Thermal magnetization of the spin-½ XY antiferromagnet in a field on the alternating chain at T = 8

The infinite alternating chain has sites A and B in each cell (x). With a bare letter meaning cell 0, the bonds of type 1 are the translates of A–B; those of type 2 are the translates of A–B(−1). Each site has Pauli matrices X, Y, Z, and H is the sum of XᵢXⱼ + YᵢYⱼ over bonds of type 1, 2 XᵢXⱼ + 2 YᵢYⱼ over bonds of type 2 and −Zᵢ over sites. Bound ⟨Z₁⟩, where spin 1 is on A, in any equilibrium state at temperature T = 8 that has all of H's symmetries.

Bounds are rounded outwards (lower ones down, upper ones up), unless marked "about". Gaps come from the printed numbers.

In equilibrium no local operator a can lower the free energy, which gives the energy–entropy balance ⟨a†[H,a]⟩/T ≥ ⟨a†a⟩ ln(⟨a†a⟩/⟨aa†⟩). The right side is convex, and so at least its tangent (1 + t)⟨a†a⟩ − c⟨aa†⟩ whenever c ≥ eᵗ.

Number the nearby sites 2 = B(−1), 3 = B, 4 = A(−1). Then [H, X₁] = −2iZ₁Y₃ − 4iZ₁Y₂ − 2iY₁ and [H, Z₁] = −2iY₁X₃ + 2iX₁Y₃ − 4iY₁X₂ + 4iX₁Y₂, and so on. Symmetry, with complex conjugation, reduces the averages needed below to m₁ = ⟨Z₁⟩, m₂ = ⟨Z₁Z₂⟩, m₃ = ⟨X₁X₃⟩, m₄ = ⟨X₁Z₂X₃⟩ and m₅ = ⟨X₁X₂⟩. Each inequality is scaled to whole numbers.

For a lower bound:
a = X₁X₂ + iX₁Y₂ + iY₁X₂ − Y₁Y₂ has ⟨a†a⟩ = 4 − 8m₁ + 4m₂, ⟨aa†⟩ = 4 + 8m₁ + 4m₂ and ⟨a†[H,a]⟩ = −16 + 32m₁ − 16m₂ − 16m₃ + 16m₄, and with t = 1/4, c = 9/7 gives −13 + 170m₁ − 13m₂ − 14m₃ + 14m₄ ≥ 0.
a = X₂ + iY₂ + Z₁X₂ + iZ₁Y₂ has ⟨a†a⟩ = 4 − 4m₂, ⟨aa†⟩ = 4 + 8m₁ + 4m₂ and ⟨a†[H,a]⟩ = −8 + 8m₂ − 16m₃ − 32m₅, and with t = 1/2, c = 5/3 gives −1 + 40m₁ + 41m₂ − 6m₃ − 12m₅ ≥ 0.
The positive operator (1 − Z₂)(1 + X₁X₃) gives 1 − m₁ + m₃ − m₄ ≥ 0.
Added with weights 3, 1, 39, these make −1 + 511m₁ + 2m₂ − 9m₃ + 3m₄ − 12m₅ ≥ 0. As no m exceeds 1 in size, m₁ ≥ −25/511, about −0.049.

For an upper bound:
a = X₂ − X₁Z₂ + iY₁ − iZ₁Y₂ has ⟨a†a⟩ = 4 + 4m₂, ⟨aa†⟩ = 4 − 4m₂ and ⟨a†[H,a]⟩ = −16m₁ − 16m₃, and with t = 1/4, c = 9/7 gives 1 − 14m₁ − 71m₂ − 14m₃ ≥ 0.
a = X₁X₂ − iX₁Y₂ − iY₁X₂ − Y₁Y₂ has ⟨a†a⟩ = 4 + 8m₁ + 4m₂, ⟨aa†⟩ = 4 − 8m₁ + 4m₂ and ⟨a†[H,a]⟩ = 16 + 32m₁ + 16m₂ − 16m₃ − 16m₄, and with t = 1, c = 11/4 gives 5 − 34m₁ + 5m₂ − 2m₃ − 2m₄ ≥ 0.
The positive operator (1 + Z₂)(1 + X₁X₃) gives 1 + m₁ + m₃ + m₄ ≥ 0.
Added with weights 1, 14, 28, these make 99 − 462m₁ − m₂ − 14m₃ ≥ 0. As no m exceeds 1 in size, m₁ ≤ 19/77, about 0.247.

Imposing this for every a on k connected sites, at 12 equally spaced t up to ±1.1, with stationarity and positive density matrices on k + 1 sites, is a semidefinite program. Gaps are relative to a 14-site cluster's uncertified 0.12.
k | shapes of k sites | unknown averages | m₁ ≥ | m₁ ≤ | gap | time
1 | 1 | 5 | −0.151 | 0.312 | 386% | 0.3 s
2 | 2 | 11 | 0.068 | 0.156 | 73% | 0.2 s
3 | 1 | 41 | 0.092 | 0.136 | 37% | 0.7 s

At k = 3, the range is [−1.000, 1.000] without the balance inequalities, [0.088, 0.237] with only the negative t, [0.077, 0.137] with only the positive t, and [0.091, 0.140] with four t up to ±0.9. Leaving out stationarity changes neither end by as much as 0.001. At other temperatures, with the t spaced to suit, it is [0.029, 0.033] at T = 32, [0.056, 0.066] at T = 16, [0.102, 0.259] at T = 4 and [0.037, 0.378] at T = 2.